Free energy of the spin-½ Heisenberg antiferromagnet in a field on the square lattice at T = 3

The infinite square lattice has a site at each integer (x,y). Bonds join sites that differ by (1,0) or (0,1). Each site has Pauli matrices σ = (X, Y, Z), and H is the sum of σᵢ·σⱼ over bonds and −Zᵢ over sites. Bound f = −T ln tr e^(−H/T) per site.

Bounds are rounded outwards (lower ones down, upper ones up). Gaps and their scale Δ come from the printed numbers, and Δ is rounded up.

Cover the lattice with copies of a tile of N sites. The product of their Gibbs states gives Nf ≤ −T ln tr e^(−H_tile/T) + ⟨cut bonds⟩ (Gibbs–Bogoliubov). For a lower bound, put bonds related by H's symmetries in one class, and divide each coupling in the tile by the share of its class that the tiles keep. H is then the mean of that tiling's symmetric images, and as f is concave in H, Nf is at least the scaled tile's free energy.

The tile 1 = (0,0), 2 = (0,1), repeated by (1,0) and (0,2), has these levels, with Sᶻ = ΣZᵢ/2.
total spin 0: −3
total spin 1: 1
These are without the field, which adds −2 Sᶻ.
The trace is e^(1) + e^(1/3) + e^(−1/3) + e^(−1) ≈ 5.1983, and the cut bonds add 0.1173, so f ≤ −2.4138. Scaling 1–2 by 4 makes the trace e^(4) + e^(−2/3) + e^(−4/3) + e^(−2) ≈ 55.51, so f ≥ −6.0249.

The tile 1 = (0,−1), 2 = (0,0), 3 = (0,1), repeated by (1,0) and (0,3), has these levels.
total spin 1/2: −4, 0
total spin 3/2: 2
These are without the field, which adds −2 Sᶻ.
The trace is e^(5/3) + e^(1) + 2e^(1/3) + 2e^(−1/3) + e^(−1) + e^(−5/3) ≈ 12.794, and the cut bonds add 0.1774, so f ≤ −2.4898. Scaling 1–2, 2–3 by 3 makes the trace e^(13/3) + e^(11/3) + e^(1/3) + e^(−1/3) + e^(−1) + … ≈ 118.135, so f ≥ −4.7719.

The tile 1 = (0,−1), 2 = (1,−1), 3 = (0,0), 4 = (1,0), repeated by (2,0) and (0,2), has these levels.
total spin 0: −8, 0
total spin 1: −4, 0 (×2)
total spin 2: 4
These are without the field, which adds −2 Sᶻ.
The trace is e^(8/3) + e^(2) + e^(4/3) + 3e^(2/3) + 4 + … ≈ 37.427, and the cut bonds add 0.0794, so f ≤ −2.6969. Scaling 1–2, 1–3, 2–4, 3–4 by 2 makes the trace e^(16/3) + e^(10/3) + e^(8/3) + e^(2) + 2e^(2/3) + … ≈ 265.38, so f ≥ −4.1859.

The tile 1 = (−1,−1), 2 = (0,−1), 3 = (−1,0), 4 = (0,0), 5 = (−1,1), 6 = (0,1), repeated by (2,0) and (0,3), has these levels.
total spin 0: the characteristic polynomial has the factor E³ + 15E² + 27E − 51, and the levels are −12.518, −5, −3.611, −1, 1.128
total spin 1: the characteristic polynomial has the factor E⁴ + 10E³ − 8E² − 138E + 7, and the levels are −9.241, −2 − √17, −5, −4.296, −3, 0.051, 1, −2 + √17, 3.486
total spin 2: −3, 1 (×2), 3, 5
total spin 3: 7
These are without the field, which adds −2 Sᶻ.
With them unrounded, the trace is e^(4.17) + e^(3.75) + e^(3.08) + e^(2.71) + e^(2.41) + … ≈ 265.3, and the cut bonds add 0.103, so f ≤ −2.7732. Scaling 1–2, 1–3, 2–4, 3–4, 3–5, 4–6, 5–6 by 12/7 makes the trace e^(7.15) + e^(5.95) + e^(5.28) + e^(4.61) + e^(4.17) + … ≈ 2278.7, so f ≥ −3.8657.

These are the bounds from the most compact tiles found, with times that leave out that search.
N | bonds kept | f ≥ | f ≤ | time
2 | 1 of 4 | −6.0249 | −2.4138 | 0.01 s
3 | 2 of 6 | −4.7719 | −2.4898 | 0.01 s
4 | 4 of 8 | −4.1859 | −2.6969 | 0.01 s
6 | 7 of 12 | −3.8657 | −2.7732 | 0.02 s
8 | 10 of 16 | −3.7508 | −2.8130 | 0.07 s
9 | 12 of 18 | −3.6461 | −2.8482 | 0.08 s
11 | 15 of 22 | −3.6061 | −2.8607 | 1 s
12 | 17 of 24 | −3.5592 | −2.8883 | 4 s

Now order the sites by y, then x. Give each a shield, a few earlier sites, and let h be its bonds to earlier sites plus its field. By strong subadditivity, f is at least the mean over sites of ⟨h⟩ − T[S(site and shield) − S(shield)]. Each term alone is at least −T ln λmax(R), where R is e^(−h/T) traced over the site.
(0,0) has the earlier neighbours (−1,0), (0,−1), and R has eigenvalues 2.112, 2.780, 3.346, 3.953. Its shield then grows by (1,−1), (2,−1), (3,−1), (−2,0).
So −3 ln(3.953) gives f ≥ −4.13. The Markov entropy decomposition instead minimizes that mean over density matrices that agree wherever their images under H's symmetries overlap, with shields grown to k sites. Its gap to the best tiling's f ≤ −2.8883 is given relative to Δ = 1.18, the most that the best lower bound lets f lie below −T ln 2.
k | unknown averages | f ≥ | gap/Δ | time
2 | 8 | −3.5417 | 55% | 0.05 s
3 | 23 | −3.3352 | 38% | 0.06 s
4 | 115 | −3.2999 | 35% | 0.2 s
5 | 481 | −3.2953 | 34% | 2 s
6 | 1621 | −3.2556 | 31% | 31 s

These are some uncertified averages in the density matrices that attain those bounds, with a dash where none of them holds the sites.
average | k = 2 | k = 3 | k = 6
⟨XX⟩ on (0,0), (1,0) | −0.451 | −0.410 | −0.371
⟨ZZ⟩ on (0,0), (1,0) | −0.433 | −0.391 | −0.353
⟨Z⟩ on (0,0) | 0.079 | 0.083 | 0.089
⟨ZZ⟩ on (0,0), (1,−1) | 0.323 | 0.224 | 0.165
⟨ZZ⟩ on (−1,0), (1,−1) | – | −0.341 | −0.084

For comparison, the high-temperature series −T ln 2 − (7/2)T⁻¹ − (5/12)T⁻³ is no bound. It is set beside the bounds on f here.
T | k = 4 ≥ | tiles ≤ | series
12 | −8.612 | −8.533 | −8.610
6 | −4.757 | −4.584 | −4.744
3 | −3.300 | −2.888 | −3.262
3/2 | −3.168 | −2.367 | −3.497
3/4 | −3.379 | −2.263 | −6.174